Stability against breakup of an exciton on a neutral double donor with hole mass 1.5 and electron mass 1 in a plane

Five point charges move in a continuous plane, with H = Σ pᵢ²/2mᵢ + Σᵢ<ⱼ qᵢqⱼ/rᵢⱼ and ħ = 1. Particles 1 to 5 have charges +2, +1, −1, −1, −1 and masses ∞, 1.5, 1, 1, 1. E is the bottom of the spectrum. No exclusion principle is imposed, as if identical particles were bosons or all had different internal states. Labels such as 13 name groups of particles. Is there a bound state, and by how much?

All bounds are rounded outwards (lower ones down, upper ones up), with T and the required −V rounded up. Percentages come from the printed numbers and, except the first trial function's, are rounded down.

By the HVZ theorem the continuum starts at the lowest breakup into two fragments. A trial energy proves binding only against lower bounds on those. A fragment with no attraction counts as 0, and a pair with attraction −g/r and ν = 1/mᵢ + 1/mⱼ has −2g²/ν. Triples are bounded below by a verified local energy (Barta) or by their pairs, and quadruples by a splitting into triples. Upper bounds come from Gaussians or from their own breakups. Rounded outwards:
13, 14, 15: g = 2, ν = 1, energy −8
23, 24, 25: g = 1, ν = 5/3, energy −1.2
123, 124, 125: [−8.0138, −8.0000], not shown to be below its pair 13
134, 135, 145: [−11.9378, −11.8997], at least 48% below its pair 13
234, 235, 245: [−1.3510, −1.3397], at least 11% below its pair 23
1234, 1235, 1245: [−12.3268, −11.9170]
1345: [−13.5191, −12.9360]
2345: [−1.8047, −1.3397]

The breakups, up to symmetry, are:
fragments | their charges | energy
134 + 25 | 0, 0 | [−13.1378, −13.0997]
1345 + 2 | −1, +1 | [−13.5191, −12.9360]
1234 + 5 | +1, −1 | [−12.3268, −11.9170]
234 + 15 | −1, +1 | [−9.3510, −9.3397]
123 + 45 | +2, −2 | [−8.0138, −8.0000]
2345 + 1 | −2, +2 | [−1.8047, −1.3397]
345 + 12 | −3, +3 | 0
The threshold is in [−13.5191, −13.0997]. If the lowest breakup has oppositely charged fragments, their 1/r tail binds them. So it's enough to get below the breakups whose fragments aren't oppositely charged, which lie at or above −13.1378 (134 + 25).

A first trial function is exp(−Σ aᵢⱼrᵢⱼ²), with a₁₃ = a₁₄ = a₁₅ = 2.7, a₂₃ = a₂₄ = a₂₅ = 0.18 and the rest zero. Its kinetic energy is Σaν ≈ (3 × 2.7 × 1 + 3 × 0.18 × 5/3) ≈ 9.00. Each ⟨1/r⟩ is √(2π/Ω), where Ω is the pair's resistance in a network of conductances aᵢⱼ: Ω₁₂ = 1.975, Ω₁₃ = Ω₁₄ = Ω₁₅ = 0.3549, Ω₂₃ = Ω₂₄ = Ω₂₅ = 2.083, Ω₃₄ = Ω₃₅ = Ω₄₅ = 0.6944. The potential energy is 2 × 1.784 − 6 × 4.208 − 3 × 1.737 + 3 × 3.008 ≈ −17.87. The total, about −8.87, is 34% short of −13.5191.

Sums of such Gaussians, symmetrized and with every aᵢⱼ locally optimized as a random search adds terms, under a growing cap on their widths, give in ball arithmetic the upper bounds U. Margins are relative, and rounded down.
Gaussians | U | margin below −13.5191 | below −13.0997 (no proof) | seconds
1 | −11.77 | −13.0% | −10.2% | 0.03
4 | −13.81 | 2.15% | 5.42% | 0.1
12 | −14.36 | 6.22% | 9.62% | 0.7
35 | −14.4804 | 7.11% | 10.5% | 1.9
100 | −14.5015 | 7.26% | 10.7% | 6.9
300 | −14.5042 | 7.28% | 10.7% | 42

U first passes −13.5191 with four Gaussians. The system is bound, by at least 0.985. A separate splitting of H into triples gives E ≥ −17.220, so the binding energy is at most 4.13.

In the last trial state (⟨1/r⟩ is rounded so as to raise the energy, and ⟨r⟩ is uncertified):
pairs | qᵢqⱼ | ⟨1/r⟩ | ⟨r⟩ | ⟨r⟩ of the pair alone
12 | +2 | 1.9036 | 0.744 | –
13, 14, 15 | −2 | 5.7683 | 0.393 | 0.250
23, 24, 25 | −1 | 2.2281 | 0.778 | 0.833
34, 35, 45 | +1 | 2.8264 | 0.607 | –
Its potential energy is thus V ≤ −29.007, and its kinetic energy is found to be T ≤ 1.2153/m₂ + 4.5647/m₃ + 4.5647/m₄ + 4.5647/m₅. For other masses the same state, best dilated, gives E ≤ −V²/(4T). That proves binding if it's below each breakup whose fragments don't have opposite charges, since a 1/r tail binds any that do. For a fragment of three or more, lighter particles keep the lower bound, and ones f times as heavy at worst multiply it by f. For example:
change | T | E ≤ | those breakups ≥ | verdict
m₂ × 0.5 | 15.315 | −13.734 | −12.795 (134 + 25) | bound
m₂ × 0.9 | 14.595 | −14.412 | −13.087 (134 + 25) | bound
m₂ × 1.1 | 14.431 | −14.576 | −13.184 (134 + 25) | bound
m₂ × 2 | 14.100 | −14.918 | −13.438 (134 + 25) | bound
m₃ × 0.5 | 19.069 | −11.031 | −13.138 (134 + 25) | undecided
m₃ × 0.9 | 15.012 | −14.012 | −13.138 (134 + 25) | bound
m₃ × 1.1 | 14.090 | −14.929 | −14.332 (134 + 25) | bound
m₃ × 2 | 12.222 | −17.210 | −25.076 (134 + 25) | undecided
m₃, m₄ and m₅ × 0.5 | 28.199 | −7.459 | −12.688 (134 + 25) | undecided
m₃, m₄ and m₅ × 0.9 | 16.026 | −13.125 | −13.063 (134 + 25) | bound
m₃, m₄ and m₅ × 1.1 | 13.260 | −15.863 | −14.401 (134 + 25) | bound
m₃, m₄ and m₅ × 2 | 7.6573 | −27.470 | −25.590 (134 + 25) | bound
At the original masses it's enough that −V ≥ 28.007 > √(4 × 14.505 × 13.5191). The repulsions add up to at most 12.29 and can only raise thresholds, so they could all be 8.1% stronger.